Density-matrix bounds for carbonyl selenide (OCSe) as the C–O bond stretches, (8e, 8o)

The model geometry is linear, with these bond lengths in Å: C–O 1.15; C–Se 1.71. From there C–O is set to r = 1, 1.15, 1.4, 1.7, 2, 2.3 and 2.9 Å, the pieces moving rigidly. At each point H is the Coulomb Hamiltonian of 8 electrons in the 8 natural orbitals of a ¹A₁ CASSCF/def2-SVP solution, with 20 inner orbitals (11 a₁, 1 a₂, 4 b₁, 4 b₂) kept full. This finite model is defined by its integrals in double precision, and its lower bounds say nothing about the continuum.

Orbitals at 1.15 Å (C2v labels; main atomic weights):
1 (a₁): σ(C–Se); C 2s 42%, Se 4p 38%
2 (a₁): σ(C–O); O 2p 59%, C 2p 30%
3 (b₁), 4 (b₂): π(C–O); O 2p 74%, C 2p 23%
5 (b₁), 6 (b₂): π*(C–O, C–Se); C 2p 56%, O 2p 22%, non-valence 11%
7 (a₁): σ*(C–O); C 2s 35%, O 2p 19%, C 2p 16%, non-valence 11%
8 (a₁): σ*(C–Se); Se 4p 46%, C 2p 23%, non-valence 10%

E(r) is H's lowest singlet eigenvalue, in millihartree (mEh) from −2512.190 hartree. The correlation energy will mean its depth below the restricted Hartree–Fock solution of H that is reached from Φ, the closed-shell determinant of these orbitals with most weight in that state. How do the lower bounds hold up along this path, and do MP2 or coupled cluster fall below them?

Energy bounds are rounded outwards (lower ones down, upper ones up), and MP2, CCSD and CCSD(T) energies towards E. The bounds' gaps, and the percentages that follow, come from the printed numbers.

⟨H⟩ is linear in the one- and two-electron density matrices (the moments), so its minimum under conditions that every state obeys is a lower bound, here certified in interval arithmetic. The minimizing moments are called the optimum. With annihilators a, occupations n = a†a and their total N, ⟨B†B⟩ ≥ 0 for any linear combination B of monomials aa (D), a†a† (Q) or a†a (G). For aaa (T1) or a†aa (T2), the three-electron terms cancel in ⟨B†B + BB†⟩ ≥ 0. The moments are spin-invariant, and obey the sum rules ⟨X(N − 8)⟩ = ⟨XS_z⟩ = 0 for X = 1 or a†a.

Full CI gives the trial state Ψ (¹A₁), which is numerically exact, so the gaps below are the lower bounds' own slack.
r | natural occupations | weight of Φ | correlation energy | E ≤
1 Å | 1.99 1.99 1.97 1.97 0.03 0.03 0.01 0.01 | 0.96 | 118 | −71.425
1.15 Å | 1.99 1.98 1.96 1.96 0.04 0.04 0.02 0.01 | 0.94 | 136 | −137.358
1.4 Å | 1.99 1.96 1.94 1.94 0.06 0.06 0.05 0.01 | 0.91 | 165 | −59.224
1.7 Å | 1.98 1.92 1.92 1.91 0.10 0.08 0.08 0.01 | 0.87 | 174 | 74.96
2 Å | 1.98 1.89 1.89 1.83 0.18 0.11 0.11 0.02 | 0.82 | 132 | 171.69
2.3 Å | 1.98 1.82 1.82 1.75 0.35 0.14 0.14 0.02 | 0.71 | 82.9 | 225.25
2.9 Å | 1.98 1.94 1.70 1.70 0.60 0.03 0.03 0.02 | 0.68 | 77.0 | 237.844

Lower bounds, with each gap as a share of the correlation energy:
r | DQ | DQG | DQG+T1 | DQG+T1+T2
1 Å | −663 (501%) | −79.93 (7.2%) | −74.32 (2.5%) | −71.791 (0.31%)
1.15 Å | −876 (543%) | −147.37 (7.4%) | −141.36 (2.9%) | −137.958 (0.44%)
1.4 Å | −1063 (608%) | −73.36 (8.6%) | −66.13 (4.2%) | −60.480 (0.76%)
1.7 Å | −1264 (770%) | 54.3 (12%) | 63.10 (6.8%) | 72.25 (1.6%)
2 Å | −1549 (1304%) | 144.9 (20%) | 154.24 (13%) | 167.30 (3.3%)
2.3 Å | −1778 (2416%) | 197.1 (34%) | 205.69 (24%) | 220.90 (5.2%)
2.9 Å | −1814 (2665%) | 234.36 (4.5%) | 235.890 (2.5%) | 237.777 (0.087%)
mean seconds | 0.2 | 0.3 | 0.6 | 3.3

Next is the DQG optimum, uncertified. An eigenvalue is the least value of a condition's mean square over B with coefficients of norm 1 (– if above −10⁻⁵). At 2.3 Å and 2.9 Å another singlet is so close that the optimum may resemble a mixture of states.
r | DQG gap | largest difference from Ψ's occupations | T1 eigenvalue | T2 eigenvalue | gap closed by T1
1 Å | 8.505 | 0.0035 | −0.0041 | −0.0059 | 66%
1.15 Å | 10.012 | 0.0050 | −0.0055 | −0.0072 | 60%
1.4 Å | 14.136 | 0.0090 | −0.0089 | −0.011 | 51%
1.7 Å | 20.66 | 0.017 | −0.012 | −0.017 | 43%
2 Å | 26.79 | 0.029 | −0.021 | −0.031 | 35%
2.3 Å | 28.15 | 0.039 | −0.024 | −0.049 | 31%
2.9 Å | 3.484 | 0.021 | −0.0050 | −0.015 | 44%

At 1.15 Å, Ψ has the leading weights |22220000⟩ 0.942, |22111100⟩ 0.013, |22022000⟩ 0.0091 (digits are occupations of that point's natural orbitals, in order). The DQG optimum violates T1, for example on orbitals 1 [σ(C–Se)], 5 [π*(C–O, C–Se)] and 8 [σ*(C–Se)]. For B = a₈↑a₅↑a₁↓ (braces are anticommutators), {B†, B} = n₁↓n₅↑n₈↑ + (1−n₁↓)(1−n₅↑)(1−n₈↑) = 1 − n₁↓ − n₅↑ − n₈↑ + n₁↓n₅↑ + n₁↓n₈↑ + n₅↑n₈↑ has the mean 0.0015 in Ψ, but −0.0015 in that optimum. Alone, this inequality gives E ≥ −147.33, closing 0.4% of the gap.

That optimum also violates T2, for example on orbitals 1 [σ(C–Se)], 3 [π(C–O)] and 8 [σ*(C–Se)]. For B = a†₃↓a₈↑a₁↑, {B†, B} = n₁↑(1−n₃↓)n₈↑ + (1−n₁↑)n₃↓(1−n₈↑) = n₃↓ − n₁↑n₃↓ + n₁↑n₈↑ − n₃↓n₈↑ has the mean 0.0016 in Ψ, but −0.0009 in that optimum. Alone, this inequality gives E ≥ −147.35, closing 0.2% of the gap.

At 2.3 Å, where the DQG gap is largest in mEh, Ψ has the leading weights |22220000⟩ 0.707, |22111010⟩ 0.070, |21211100⟩ 0.070. The DQG optimum violates T2, for example on orbitals 1 [σ(C–Se)], 4 [σ(C–O)] and 8 [σ*(C–Se)]. Take B₁ = a†₁↓a₈↓a₁↑ and B₂ = a†₄↓a₈↓a₁↑.
rounded mean of | Ψ | DQG
{B₁†, B₁} = n₁↑(1−n₁↓)n₈↓ + (1−n₁↑)n₁↓(1−n₈↓) = n₁↓ − n₁↑n₁↓ + n₁↑n₈↓ − n₁↓n₈↓ | 0.0044 | 0.0014
{B₂†, B₂} = n₁↑(1−n₄↓)n₈↓ + (1−n₁↑)n₄↓(1−n₈↓) | 0.0046 | 0.0000
{B₁†, B₂} = −[n₁↑n₈↓ − (1−n₁↑)(1−n₈↓)]a†₄↓a₁↓ = (1 − n₁↑ − n₈↓)a†₄↓a₁↓ | 0.0028 | 0.0046
In the last column B₂ has a mean square of about zero, which by Cauchy–Schwarz leaves no room for such a cross term. For B = B₁ − B₂, ⟨B†B + BB†⟩ = 0.0014 + 0.0000 − 2×0.0046 = −0.0078, against 0.0034 in Ψ. Alone, this 2×2 block gives E ≥ 197.5, closing 1.4% of the gap.

That optimum also violates T1, for example on orbitals 1 [σ(C–Se)], 6 [π*(C–O, C–Se)] and 8 [σ*(C–Se)]. For B = a₈↑a₆↑a₁↓, {B†, B} = n₁↓n₆↑n₈↑ + (1−n₁↓)(1−n₆↑)(1−n₈↑) = 1 − n₁↓ − n₆↑ − n₈↑ + n₁↓n₆↑ + n₁↓n₈↑ + n₆↑n₈↑ has the mean 0.003 in Ψ, but −0.007 in that optimum. Alone, this inequality gives E ≥ 197.4, closing 1.1% of the gap.

At 2.9 Å, Ψ has the leading weights |22220000⟩ 0.676, |22202000⟩ 0.143, |22022000⟩ 0.143. The DQG optimum violates T1, for example on orbitals 1 [σ(C–Se)], 2 [σ on C], 5 [O 2pσ] and 8 [σ*(C–Se)]. Take B₁ = a₈↓a₅↑a₂↑ and B₂ = a₈↓a₅↑a₁↑.
rounded mean of | Ψ | DQG
{B₁†, B₁} = n₂↑n₅↑n₈↓ + (1−n₂↑)(1−n₅↑)(1−n₈↓) = 1 − n₂↑ − n₅↑ − n₈↓ + n₂↑n₅↑ + n₂↑n₈↓ + n₅↑n₈↓ | 0.0222 | 0.0072
{B₂†, B₂} = n₁↑n₅↑n₈↓ + (1−n₁↑)(1−n₅↑)(1−n₈↓) | 0.0005 | 0.0004
{B₁†, B₂} = [n₅↑n₈↓ − (1−n₅↑)(1−n₈↓)]a†₂↑a₁↑ = −(1 − n₅↑ − n₈↓)a†₂↑a₁↑ | −0.0023 | −0.0047
In the last column the cross term's size exceeds the Cauchy–Schwarz limit √(0.0072×0.0004) = 0.0017. For B = B₁ + 2B₂, ⟨B†B + BB†⟩ = 0.0072 + 4×0.0004 − 4×0.0047 = −0.0100, against 0.0150 in Ψ. Alone, this 2×2 block gains next to nothing.

MP2, CCSD (iterated from the CISD amplitudes) and CCSD(T) are floating-point values for the same H, on the restricted Hartree–Fock solution that Φ relaxes to. A value below a lower bound is marked with the first rung that shows it. A ? means that the printed bounds do not decide. Unmarked values lie above E.
r | HOMO–LUMO gap (hartree) | MP2 | CCSD | CCSD(T)
1 Å | 1.21 | −65.3 | −70.37 | −70.90
1.15 Å | 1.02 | −135.2 | −135.3 | −136.47
1.4 Å | 0.79 | −63.9 < DQG+T1+T2 | −53.9 | −57.72
1.7 Å | 0.65 | 103.5 | 84.7 | 75.72
2 Å | 0.59 | 248.3 | 179.0 | 171.88
2.3 Å | 0.56 | 281.6 | 226.14 | 224.31 ?
2.9 Å | 0.54 | 288.6 | 238.24 | 238.10
MP2 is below this H's exact energy at 1.4 Å, by at least −60.480 − (−63.9) = 3.42 mEh (2.1% of the correlation energy).

One point's lower bound and another's upper bound enclose E(2.9 Å) − E(1.15 Å), which the trial energies put at 375.202.
conditions | at least | at most | width over that
DQG | 234.36 − (−137.358) = 371.718 | 237.844 − (−147.37) = 385.214 | 3.6%
DQG+T1 | 235.890 − (−137.358) = 373.248 | 237.844 − (−141.36) = 379.204 | 1.6%
DQG+T1+T2 | 237.777 − (−137.358) = 375.135 | 237.844 − (−137.958) = 375.802 | 0.18%
DQG proves that 1.15 Å is the lowest of these points in this orbital space, whereas DQ cannot rule out 1 Å, 1.4 Å, 1.7 Å, 2 Å, 2.3 Å or 2.9 Å.